Extended Bose–Hubbard model on the rock-salt lattice at filling 1/3

Each site of the infinite rock-salt lattice (simple cubic, with A and B sites alternating) holds any number of bosons, n = b†b. An A site (1/2 of all) has 6 neighbours, and a B site has 6 neighbours.
H = −Σ_⟨ij⟩ K_ij + 2 Σ_⟨ij⟩ n_i n_j + Σ u_i, with K_ij = b_i†b_j + h.c. and u = 15n(n − 1), to which B sites add 30n.
Bound e, the lowest energy per site at mean density ⟨n⟩ = 1/3.

Bounds and percentage ranges are rounded outwards (lower ends down, upper ends up). Gaps and other percentages come from the printed numbers.

Anderson's bound writes H as a sum of overlapping cluster Hamiltonians h, each at least its lowest level. A chemical potential handles the density: replacing u by v = u + 1.16n shifts e by 29/75. Each h conserves N = Σ n, so small N can be diagonalized (levels at or near the minimum are rounded down, to certified floors). For the tail of large N, h is bounded by a sum of one-site floors, since ±K_ij ≤ n_i + n_j, and n_i n_j ≥ 0.
A bond, from A to B, has h = −K₁₂ + 2n₁n₂ + (1/6)v₁ + (1/6)v₂. On |0, 2⟩, |1, 1⟩, |2, 0⟩ it is [1154/75, −√2, 0; −√2, 554/75, −√2; 0, −√2, 404/75]. For N = 0…2 the lowest levels are 0, 0.0007, 4.614. For whole n the floor is 2.5n² − (248/75)n ≥ 5n − 496/75 on A and 2.5n² + (127/75)n ≥ 5n − 121/150 on B, so h ≥ 5N − 7.42, which is at least 2.58 from N = 2 on. So e ≥ −29/75 + 3 × 0 ≥ −0.387.

For the star of bonds around a B site, let h be u − 0.1n at the centre, plus the mean of u − 0.1n − 6K + 12n n_centre over its 6 neighbours. For N = 0…7 the lowest levels are 0, −0.216, −0.349, −0.4105, −0.4111, −0.358, −0.258, 4.431. For whole n the floor is 15n² + 8.9n ≥ 4n on the centre and 2.5n² − (211/60)n ≥ 4n − 151/30 on each of 6 tips, so h ≥ 4N − 30.2, which is at least 1.8 from N = 8 on. The stars add up to H with u replaced by u − 0.1n, so e ≥ 1/30 + 1/2 × (−0.4111) ≥ −0.173.

Trial states bound e from above. The best Gutzwiller product of one-site states that was found has probabilities P(0), P(1), … ≈ 0.340, 0.660, <0.001, … with |⟨b⟩| = 0.49 on A, and 0.994, 0.006, <0.001, … with |⟨b⟩| = 0.08 on B. From its unrounded amplitudes, on-site energy 0.098, neighbours' interaction 0.025 and hopping −0.233 give e ≤ −0.110. Products of clusters of 2 sites, holding 1/6 of the bonds, give −0.117. Those of 4 sites, holding 1/3 of the bonds, give −0.124.

In the table, a cluster's bonds first have equal weights within a class, each with its share of its ends. Then each u, n, K_ij and n_i n_j gets its own weight. The chemical potential is optimized for every entry. Sectors up to the listed N are certified one by one, on symmetric states, which hold the lowest level by Perron–Frobenius. A double star is a bond and every bond that touches it. Gaps from the reweighted bounds to −0.124 are relative to T = 0.259, the size of the hopping energy in the cluster product.
clusters | sites | N ≤ | states in the largest sector | e ≥ (equal) | e ≥ (reweighted) | gap | seconds
bonds | 2 | 24 | 25 | −0.386 | −0.386 | 101% | 0.09
4-rings | 4 | 5 | 20 | −0.279 | −0.279 | 60% | 0.04
two 4-rings on one bond | 6, 6 | 7 | 416 | −0.262 | −0.239 | 44% | 0.8
stars | 7, 7 | 8 | 64 | −0.337 | −0.173 | 19% | 0.3
double stars | 12 | 13 | 10786 | −0.308 | −0.173 | 19% | 3

Once averaged over the lattice's symmetries, a state has the same ⟨n⟩, ⟨u⟩ and ⟨K⟩ throughout each class, and reweighting exploits that. The optimum of the equally weighted stars has these uncertified averages:
part | averages | its best share of the class's u or K
α: 1 A site of degree 6 | ⟨n⟩ = 0.85, ⟨u⟩ = 0.00 | <0.01
β: 6 B sites of degree 1 | ⟨n⟩ = 0.03, ⟨u⟩ = 0.75 | <0.01
6 bonds α–β | ⟨K⟩ = 0.29 | <0.01
γ: 1 B site of degree 6 | ⟨n⟩ = 0.01, ⟨u⟩ = 0.31 | 1.00
δ: 6 A sites of degree 1 | ⟨n⟩ = 0.45, ⟨u⟩ = 0.01 | 1.00
6 bonds γ–δ | ⟨K⟩ = 0.12 | 1.00
After reweighting, and leaving out any cluster whose bonds get almost no weight, ⟨u⟩ = 0.01 on A sites, ⟨u⟩ = 0.30 on B sites and ⟨K⟩ = 0.12 on bonds. Leaving the weights of n, of u or of the bonds unoptimized gives −0.181, −0.196 or −0.264. With all weights free, also making equivalent sites agree on every P(n) up to n = 4 adds nothing visible. Thus −0.173 ≤ e ≤ −0.124, and the Gutzwiller bound is too high by 5.4% to 25% of T.

With the hopping scaled by s, using reweighted stars:
s | e ≥ | Gutzwiller e ≤ | its largest |⟨b⟩|
1/4 | −0.011 | −0.006 | 0.47
1/2 | −0.043 | −0.026 | 0.48
3/4 | −0.096 | −0.060 | 0.48
5/4 | −0.274 | −0.178 | 0.51
3/2 | −0.403 | −0.266 | 0.53
2 | −0.748 | −0.521 | 0.57
As e is concave in s, the true hopping energy at s = 1 is at least (−0.403 + 0.124)/0.5 = −0.558 and at most (−0.124 + 0.043)/0.5 = −0.162.